C₂¹¹⁺ at a bond length of 0.4: a moment bootstrap for the energy, and which identities to add

An electron moves around two fixed nuclei on the z axis: A, of charge 6, at z = −0.2, and B, of charge 6, at z = 0.2. Its distances are a from A and b from B. E is the ground-state energy. In atomic units, without the constant Coulomb energy between A and B,
  H = −∇²/2 + V, with V = −6/a − 6/b.
A large variational calculation gives E ≈ −36.4759 (computed), and the continuum starts at 0. The task is to prove a lower bound without a basis set.

Use the prolate spheroidal coordinates λ = 5(a + b)/2 and μ = 5(a − b)/2, and let p = λ² − μ², so that λ ≥ 1, −1 ≤ μ ≤ 1 and V = −60λ/p. The lowest state is unique and has no nodes, so it is a function of λ and μ that is even in μ. With Δ = ∇²,
  |∇λ|² = 25(λ² − 1)/p, |∇μ|² = 25(1 − μ²)/p, ∇λ·∇μ = 0, Δλ = 50λ/p, Δμ = −50μ/p.

Let ψ be the lowest state, ⟨X⟩ the mean of X with weight |ψ|², and g = ∇ ln ψ. For any function f, ⟨f(H − E)⟩ = 0, which after integrating by parts reads
  ⟨f|g|²/2 + f(V − E) − Δf/4⟩ = 0.
For any vector field Y, integrating by parts gives
  ⟨Y·g + div Y/2⟩ = 0,
where div(h∇v) = ∇h·∇v + hΔv. Here Y and ∇f must stay bounded near the charges, have no jumps, and grow at most like a power, so that no boundary term is left. The bootstrap keeps a few of these identities, forgets that they come from a wave function, and allows any probability distribution of the configuration and of g that satisfies them. The bound is the lowest energy of any allowed distribution. An identity that this distribution already satisfies can't improve it alone. One that it violates may not either, if other distributions tie with it. To prove a bound, add the identities with multipliers, so that f and Y become sums. Completing the square in g gives
  ⟨f(V − E) − Δf/4 + div Y/2 − |Y|²/(2f)⟩ ≤ 0, provided that f ≥ 0.
So if the function in these brackets is nowhere negative with E₀ in place of E, then (E − E₀)⟨f⟩ ≥ 0, and E ≥ E₀. “Proved” means that this was verified rigorously for all configurations by Bernstein subdivision. Proved bounds are rounded down, and the gaps and their percentages come from the bounds and E as printed. Limits are for ε → 0⁺, and a vanishing probability can still add to a mean that is large there. The distributions are rounded, so they meet even the kept identities only to within about 3% of their terms.

Each round scans a list of 20 simple identities for single additions, taking each f with its matching Y. It also looks for groups, by adding all the identities up to some degree and, if they gain, dropping the least useful in turn. It sets aside additions that gain too little, are numerically doubtful, or would bring more than 6 new identities or 17 in all. Of the rest it keeps the one with the largest estimate of ln(old gap/new gap)/(n + 1), even if another has a better bound. Here n is the number of identities added, and the gap is to the computed E. Any other additions shown are picked afterwards, and only if their bounds are worse and don't nearly tie. The tests on the distributions also come afterwards, and play no part in the choice.

Start with (1) and (2):
  (1) f = 1: ⟨|g|²⟩/2 − 60⟨λ/p⟩ − E = 0.
  (2) Y = ∇λ: ⟨∇λ·g⟩ + 25⟨λ/p⟩ = 0.
With f = 1 and Y = 2.4∇λ, E ≥ −72 is proved, which leaves a gap of 36 to the computed E.
The allowed distribution with the lowest energy is about this one (computed), which no wave function has:
  probability 1 at λ = 2, μ = 1 (on the axis, 0.20 from B), with g = −2.4∇λ
  probability 3.5ε at λ = 1 + ε, μ = 1 (at B), with g = −2.4∇λ

Round 1. Some of the candidate identities, tested on this distribution with E = −72:
  (3) Y = μ²∇λ: ⟨μ²∇λ·g⟩ + 25⟨λμ²/p⟩ = 0.
    Here the left side is −60.0 + 60.4 ≈ 0.4.
  (4) f = λ: ⟨λ|g|²⟩/2 − 25⟨λ/p⟩/2 − 60⟨λ²/p⟩ − E⟨λ⟩ = 0.
    Here the left side is 144 − 30 − 185 + 144 ≈ 73.
  (5) Y = λ∇λ: ⟨λ∇λ·g⟩ + 75⟨λ²/p⟩/2 − 25⟨1/p⟩/2 = 0.
    Here the left side is −120 + 116 − 26 ≈ −30.
  (6) f = λ³: ⟨λ³|g|²⟩/2 + 75⟨λ/p⟩/2 − 75⟨λ³/p⟩ − 60⟨λ⁴/p⟩ − E⟨λ³⟩ = 0.
    Here the left side is 576 + 91 − 331 − 425 + 576 ≈ 487.
  (7) Y = λ³∇λ: ⟨λ³∇λ·g⟩ + 125⟨λ⁴/p⟩/2 − 75⟨λ²/p⟩/2 = 0.
    Here the left side is −480 + 443 − 116 ≈ −153.
  (8) Y = μ∇μ: ⟨μ∇μ·g⟩ + 25⟨1/p⟩/2 − 75⟨μ²/p⟩/2 = 0.
    Here the left side is 0 + 26.0 − 78.1 ≈ −52.1.
Adding identities to those kept so far would give (computed):
  (3): no gain (meaning under about 1% of what is left to gain)
  (4) and (5): no gain
  (6) and (7): no gain
  (8): E ≥ −38
Keep (8). With f = 1 and Y = 1.56∇λ − μ∇μ, E ≥ −38.01 is proved, which leaves a gap of 1.5.
The allowed distribution with the lowest energy is about this one (computed), which no wave function has:
  probability 1 at λ = 1.37, μ = 0.71 (0.13 from B), with g = −1.56∇λ + 0.71∇μ

Round 2. Some of the candidate identities, tested on this distribution with E = −38.01:
  (4) as above.
    Here the left side is 29.7 − 12.5 − 82.0 + 52.1 ≈ −12.7.
  (5) as above.
    Here the left side is −34.1 + 51.3 − 9.1 ≈ 8.1.
  (9) Y = μ³∇μ: ⟨μ³∇μ·g⟩ + 75⟨μ²/p⟩/2 − 125⟨μ⁴/p⟩/2 = 0.
    Here the left side is 2.3 + 13.8 − 11.6 ≈ 4.5.
  (3) as above.
    Here the left side is −12.6 + 12.6 ≈ 0.0.
Adding identities to those kept so far would give (computed):
  (4) and (5): E ≥ −37.75
  (9): E ≥ −37.19
  (3): no gain
Keep (9). With f = 1 and Y = 1.53∇λ + (0.2μ³ − 1.114μ)∇μ, E ≥ −37.19 is proved, which leaves a gap of 0.71.
The allowed distribution with the lowest energy is about this one (computed), which no wave function has:
  probability 0.86 at λ = 1.38, μ = 0.54 (0.17 from B), with g = −1.53∇λ + 0.57∇μ
  probability 0.14 at λ = 1.38, μ = 1 (on the axis, 0.076 from B), with g = −1.53∇λ + 0.914∇μ

Round 3. Some of the candidate identities, tested on this distribution with E = −37.19:
  (10) Y = λμ∇μ: ⟨λμ∇μ·g⟩ + 25⟨λ/p⟩/2 − 75⟨λμ²/p⟩/2 = 0.
    Here the left side is 4.0 + 11.9 − 16.1 ≈ −0.2.
  (3) as above.
    Here the left side is −10.7 + 10.7 ≈ 0.0.
  (11) f = λ²: ⟨λ²|g|²⟩/2 + 25⟨1/p⟩/2 − 75⟨λ²/p⟩/2 − 60⟨λ³/p⟩ − E⟨λ²⟩ = 0.
    Here the left side is 38 + 9 − 49 − 108 + 71 ≈ −39.
  (5) as above.
    Here the left side is −32.8 + 49.1 − 8.6 ≈ 7.7.
Adding identities to those kept so far would give (computed):
  (10): no gain
  (3): no gain
  (5) and (11): E ≥ −36.69
Keep (5) and (11). Leaving one of them out would give, for example (computed):
  (11) alone: no gain
With f = 1 + 0.01λ² and Y = (1.4117 + 0.12λ)∇λ + (0.2μ³ − 1.12μ)∇μ, E ≥ −36.7 is proved, which leaves a gap of 0.22.
The allowed distribution with the lowest energy is about this one (computed), which no wave function has:
  probability 0.68 at λ = 1.23, μ = 0.53 (0.14 from B), with g = −1.54∇λ + 0.555∇μ
  probability 0.18 at λ = 2.63, μ = 1 (on the axis, 0.33 from B), with g = −1.62∇λ + 0.86∇μ
  probability 0.14 at λ = 1.45, μ = 1 (on the axis, 0.090 from B), with g = −1.55∇λ + 0.901∇μ

Round 4. Some of the candidate identities, tested on this distribution with E = −36.7:
  (12) Y = λ²∇λ: ⟨λ²∇λ·g⟩ + 50⟨λ³/p⟩ − 25⟨λ/p⟩ = 0.
    Here the left side is −78.3 + 98.4 − 23.6 ≈ −3.5.
  (13) f = μ⁴: ⟨μ⁴|g|²⟩/2 − 75⟨μ²/p⟩ + 125⟨μ⁴/p⟩ − 60⟨λμ⁴/p⟩ − E⟨μ⁴⟩ = 0.
    Here the left side is 10.9 − 23.4 + 25.1 − 19.1 + 13.7 ≈ 7.2.
  (14) Y = μ⁴∇λ: ⟨μ⁴∇λ·g⟩ + 25⟨λμ⁴/p⟩ = 0.
    Here the left side is −13.6 + 7.9 ≈ −5.7.
  (15) f = μ²: ⟨μ²|g|²⟩/2 − 25⟨1/p⟩/2 + 75⟨μ²/p⟩/2 − 60⟨λμ²/p⟩ − E⟨μ²⟩ = 0.
    Here the left side is 12.9 − 8.9 + 11.7 − 27.3 + 18.8 ≈ 7.2.
  (3) as above.
    Here the left side is −15.8 + 11.4 ≈ −4.4.
  (4) as above.
    Here the left side is 33.8 − 11.8 − 78.7 + 55.5 ≈ −1.2.
Adding identities to those kept so far would give (computed):
  (12): E ≥ −36.664
  (13) and (14): E ≥ −36.535
  (3) and (15): E ≥ −36.614
  (4): E ≥ −36.635
Keep (13) and (14). Leaving one of them out would give, for example (computed):
  (14) alone: E ≥ −36.631
  (13) alone: E ≥ −36.645
With f = 1 + 0.015λ² − 0.07μ⁴ and Y = (1.3887 + 0.153λ − 0.125μ⁴)∇λ + (0.132μ³ − 1.1402μ)∇μ, E ≥ −36.536 is proved, which leaves a gap of 0.060.
The allowed distribution with the lowest energy is about this one (computed), which no wave function has:
  probability 0.54 at λ = 1.24, μ = 0.4 (0.17 from B), with g = −1.54∇λ + 0.44∇μ
  probability 0.3 at λ = 2.26, μ = 0.76 (0.30 from B), with g = −1.61∇λ + 0.768∇μ
  probability 0.16 at λ = 1.2, μ = 0.91 (0.058 from B), with g = −1.53∇λ + 0.964∇μ

Round 5. Some of the candidate identities, tested on this distribution with E = −36.536:
  (12) as above.
    Here the left side is −74.7 + 98.2 − 23.7 ≈ −0.2.
  (15) as above.
    Here the left side is 9.6 − 9.0 + 11.9 − 25.4 + 14.3 ≈ 1.4.
  (3) as above.
    Here the left side is −11.3 + 10.6 ≈ −0.7.
Adding identities to those kept so far would give (computed):
  (12): E ≥ −36.528
  (3) and (15): E ≥ −36.519
Keep (3) and (15). Leaving one of them out would give, for example (computed):
  (15) alone: E ≥ −36.525
  (3) alone: E ≥ −36.527
With f = 1 + 0.0164λ² + 0.052μ² − 0.062μ⁴ and Y = (1.3825 + 0.163λ + 0.07μ² − 0.104μ⁴)∇λ + (0.095μ³ − 1.0913μ)∇μ, E ≥ −36.521 is proved, which leaves a gap of 0.045.
The allowed distribution with the lowest energy is about this one (computed), which no wave function has:
  probability 0.46 at λ = 1.2, μ = 0.39 (0.16 from B), with g = −1.54∇λ + 0.41∇μ
  probability 0.22 at λ = 1.25, μ = 0.89 (0.072 from B), with g = −1.53∇λ + 0.88∇μ
  probability 0.19 at λ = 2.25, μ = 0.35 (0.38 from B), with g = −1.61∇λ + 0.35∇μ
  probability 0.13 at λ = 2.21, μ = 0.87 (0.27 from B), with g = −1.6∇λ + 0.818∇μ

Round 6. Some of the candidate identities, tested on this distribution with E = −36.521:
  (4) as above.
    Here the left side is 33.2 − 11.8 − 78.5 + 56.3 ≈ −0.8.
  (12) as above.
    Here the left side is −74.1 + 97.7 − 23.5 ≈ 0.1.
  (16) f = λμ²: ⟨λμ²|g|²⟩/2 − 25⟨λ/p⟩/2 + 25⟨λμ²/p⟩ − 60⟨λ²μ²/p⟩ − E⟨λμ²⟩ = 0.
    Here the left side is 14.3 − 11.8 + 10.3 − 34.3 + 20.9 ≈ −0.6.
  (6) as above.
    Here the left side is 121 + 35 − 146 − 190 + 175 ≈ −5.
  (7) as above.
    Here the left side is −147 + 198 − 49 ≈ 2.
  (17) f = λ²μ²: ⟨λ²μ²|g|²⟩/2 − 25⟨λ²/p⟩/2 + 25⟨μ²/p⟩/2 − 60⟨λ³μ²/p⟩ − E⟨λ²μ²⟩ = 0.
    Here the left side is 25.6 − 16.4 + 3.9 − 50.8 + 35.5 ≈ −2.2.
  (18) Y = λ²μ∇μ: ⟨λ²μ∇μ·g⟩ + 25⟨λ²/p⟩/2 − 75⟨λ²μ²/p⟩/2 = 0.
    Here the left side is 4.7 + 16.4 − 21.4 ≈ −0.3.
  (10) as above.
    Here the left side is 3.4 + 11.8 − 15.4 ≈ −0.2.
Adding identities to those kept so far would give (computed):
  (12): E ≥ −36.516
  (4), (6), (7), (12), (16) and (17): E ≥ −36.496
  (18): E ≥ −36.518
  (10): E ≥ −36.519
  (4): E ≥ −36.518
Keep (4), (6), (7), (12), (16) and (17). Leaving one of them out would give, for example (computed):
  (4), (6), (7), (12) and (16) alone: E ≥ −36.505
  (4), (6), (12), (16) and (17) alone: E ≥ −36.515
With f = 1 + 0.41λ − 0.2128λ² + 0.129μ² + 0.03512λ³ − 0.053λμ² + 0.011λ²μ² − 0.0745μ⁴ and Y = (1.54709 + 0.6225λ − 0.33λ² + 0.09μ² + 0.06λ³ − 0.11μ⁴)∇λ + (0.101μ³ − 1.30457μ)∇μ, E ≥ −36.4964 is proved, which leaves a gap of 0.021.
One more round was tried, but did not end in a better proved bound.

With 16 identities, the gap is 0.058% of the first one, and 0.056% of the binding energy.